A particle in a polyiamond of 40 triangles

·· ·· ▼A ▲B ▼C ▲D ▼E ·· ·· ·· ··
·· ·· ▲F ▼G ▲H ▼I ▲J ▼K ▲L ▼M ··
▼N ▲O ▼P ▲Q ▼R ▲S ▼T ·· ·· ·· ··
▲U ▼V ▲W ▼X ▲Y ▼Z ▲a ▼b ▲c ▼d ▲e
·· ▲f ▼g ▲h ▼i ▲j ▼k ▲l ·· ·· ··
·· ·· ·· ·· ·· ▼m ▲n ·· ·· ·· ··

These equilateral triangles of side 1 are joined along their common edges. Bound the lowest eigenvalue λ₁ of the continuum −∇² with hard walls. Then enclose the next levels.

Bounds are rounded outwards (lower ones down, upper ones up), and the tabulated levels μ are rounded down. Gaps and ratios come from the printed bounds.

The area is 10√3, so Faber–Krahn gives λ₁ ≥ 1.048. Along the three lattice directions, chord lengths ℓ are at most (6, 5, 5) in X; (6, 5, 4) in Y and Z; (5, 5, 4) in H, Q and R. Each chord costs at least π²/ℓ², |∇ψ|² is 2/3 of the three squared derivatives' sum, and no triangle, listed or not, has a smaller Σ1/ℓ² than the first, so λ₁ ≥ (2π²/3)(1/36 + 1/25 + 1/25) ≥ 0.7091.

Crouzeix–Raviart functions are linear on each triangle and match only at edge midpoints. Their lowest level μ obeys μu = 16u − 4s, where s sums u over the other edges of an edge's two triangles. By Collatz–Wielandt, the largest s/u for any positive u on the 46 inner edges bounds μ from below:

edge | u | s | s/u ≤
AB | 15 | 20 + 35 = 55 | 3.667
BC | 20 | 15 + 35 + 20 = 70 | 3.500
BG | 35 | 15 + 20 + 37 + 56 = 128 | 3.658
CD | 20 | 20 + 16 + 37 = 73 | 3.650
DE | 16 | 20 + 37 = 57 | 3.563
DI | 37 | 20 + 16 + 57 + 40 = 133 | 3.595
FG | 37 | 35 + 44 + 56 = 135 | 3.649
FP | 44 | 37 + 51 + 73 = 161 | 3.660
GH | 56 | 35 + 37 + 57 + 75 = 204 | 3.643
HI | 57 | 37 + 56 + 75 + 40 = 208 | 3.650
HR | 75 | 56 + 57 + 85 + 77 = 275 | 3.667
IJ | 40 | 37 + 57 + 21 + 30 = 145 | 3.625
JK | 21 | 40 + 30 + 7 = 77 | 3.667
JT | 30 | 40 + 21 + 49 = 110 | 3.667
KL | 7 | 21 + 2 = 23 | 3.286
LM | 2 | 7 | 3.500
NO | 26 | 51 + 43 = 94 | 3.616
OP | 51 | 44 + 26 + 43 + 73 = 186 | 3.648
OV | 43 | 26 + 51 + 27 + 53 = 157 | 3.652
PQ | 73 | 44 + 51 + 85 + 86 = 266 | 3.644
QR | 85 | 75 + 73 + 86 + 77 = 311 | 3.659
QX | 86 | 73 + 85 + 74 + 83 = 315 | 3.663
RS | 77 | 75 + 85 + 49 + 72 = 281 | 3.650
ST | 49 | 30 + 77 + 72 = 179 | 3.654
SZ | 72 | 77 + 49 + 77 + 60 = 263 | 3.653
UV | 27 | 43 + 53 = 96 | 3.556
VW | 53 | 43 + 27 + 74 + 49 = 193 | 3.642
WX | 74 | 86 + 53 + 49 + 83 = 271 | 3.663
Wg | 49 | 53 + 74 + 22 + 30 = 179 | 3.654
XY | 83 | 86 + 74 + 77 + 67 = 304 | 3.663
YZ | 77 | 72 + 83 + 67 + 60 = 282 | 3.663
Yi | 67 | 83 + 77 + 39 + 46 = 245 | 3.657
Za | 60 | 72 + 77 + 30 + 41 = 220 | 3.667
ab | 30 | 60 + 41 + 9 = 110 | 3.667
ak | 41 | 60 + 30 + 37 + 22 = 149 | 3.635
bc | 9 | 30 + 3 = 33 | 3.667
cd | 3 | 9 + 1 = 10 | 3.334
de | 1 | 3 | 3.000
fg | 22 | 49 + 30 = 79 | 3.591
gh | 30 | 49 + 22 + 39 = 110 | 3.667
hi | 39 | 67 + 30 + 46 = 143 | 3.667
ij | 46 | 67 + 39 + 37 + 25 = 168 | 3.653
jk | 37 | 41 + 46 + 25 + 22 = 134 | 3.622
jm | 25 | 46 + 37 + 7 = 90 | 3.600
kl | 22 | 41 + 37 = 78 | 3.546
mn | 7 | 25 | 3.572

So μ ≥ 16 − 4×11/3 = 4/3, from AB, HR, JK, JT, Za, ab, bc, gh and hi. Liu's bound 1/λ₁ ≤ 1/μ + (0.1893h)² allows for what such functions miss on triangles of side h. With h = 1 it gives λ₁ ≥ 1.272. From above, take a continuous piecewise linear ψ with these values on the lattice with h = 1/2, where dots lie on the wall:

         ·   ·   ·   ·   ·   ·   ·
           ·   2   4   4   2   ·
             ·   7   9   7   ·   ·   ·   ·   ·
           ·   9  13  12   8   3   1   0   ·
 ·   ·   ·  10  16  17  13   6   ·   ·   ·
   ·   3  10  17  20  17   9   ·
     ·   8  15  20  20  13   ·   ·   ·   ·   ·
   ·   3   9  16  18  16   9   3   1   0   0   ·
 ·   ·   ·   9  13  14  11   6   ·   ·   ·   ·   ·
       ·   3   6   8   7   5   2   ·
     ·   ·   ·   ·   ·   2   ·   ·   ·
                       ·   0   ·
                         ·   ·   ·

With Σψ² = 5774 and Σψψ′ = 15400 over neighbouring pairs, λ₁ ≤ 32(17322 − 15400)/(17322 + 15400) ≤ 1.880. On finer meshes, the same two methods give:

h | edges | μ | lower | upper | gap/upper | time
1/2 | 212 | 1.5813 | 1.559 | 1.869 | 17% | 30 ms
1/4 | 904 | 1.6558 | 1.649 | 1.764 | 6.5% | 30 ms
1/8 | 3728 | 1.685 | 1.683 | 1.728 | 2.6% | 80 ms
1/16 | 15136 | 1.697 | 1.696 | 1.715 | 1.1% | 2.3 s (also bounding λ₂ to λ₉)

The finest mesh also proves λ₂ ≥ ρ = 3.32. For a normalized trial state u of energy Λ < ρ and a field σ with div σ = −Λu, let η² = ∫|σ − ∇u|². Lehmann–Goerisch gives 1/λ₁ ≤ 1/Λ + ρη²/(Λ²(ρ − Λ)).

degree | triangles | η² | lower | upper Λ | gap/upper | time
2 | 160 | 0.033 | 1.662 | 1.729 | 3.9% | 20 ms
4 | 160 | 0.0084 | 1.693 | 1.711 | 1.1% | 30 ms
2 | 352, graded | 0.00444 | 1.7003 | 1.7095 | 0.54% | 30 ms
4 | 544, graded | 3.94×10⁻⁵ | 1.705508 | 1.705590 | 0.0048% | 0.1 s

With λ₆ ≥ 8.09 and five trial states of degree 4, the matrix form of the same bound gives:

level | Liu, h = 1/16 | lower | upper | upper over λ₁'s
2 | 3.327 | 3.34191 | 3.34213 | 1.96
3 | 4.490 | 4.52053 | 4.52114 | 2.65
4 | 6.148 | 6.17363 | 6.17438 | 3.62
5 | 6.882 | 6.9178 | 6.9197 | 4.06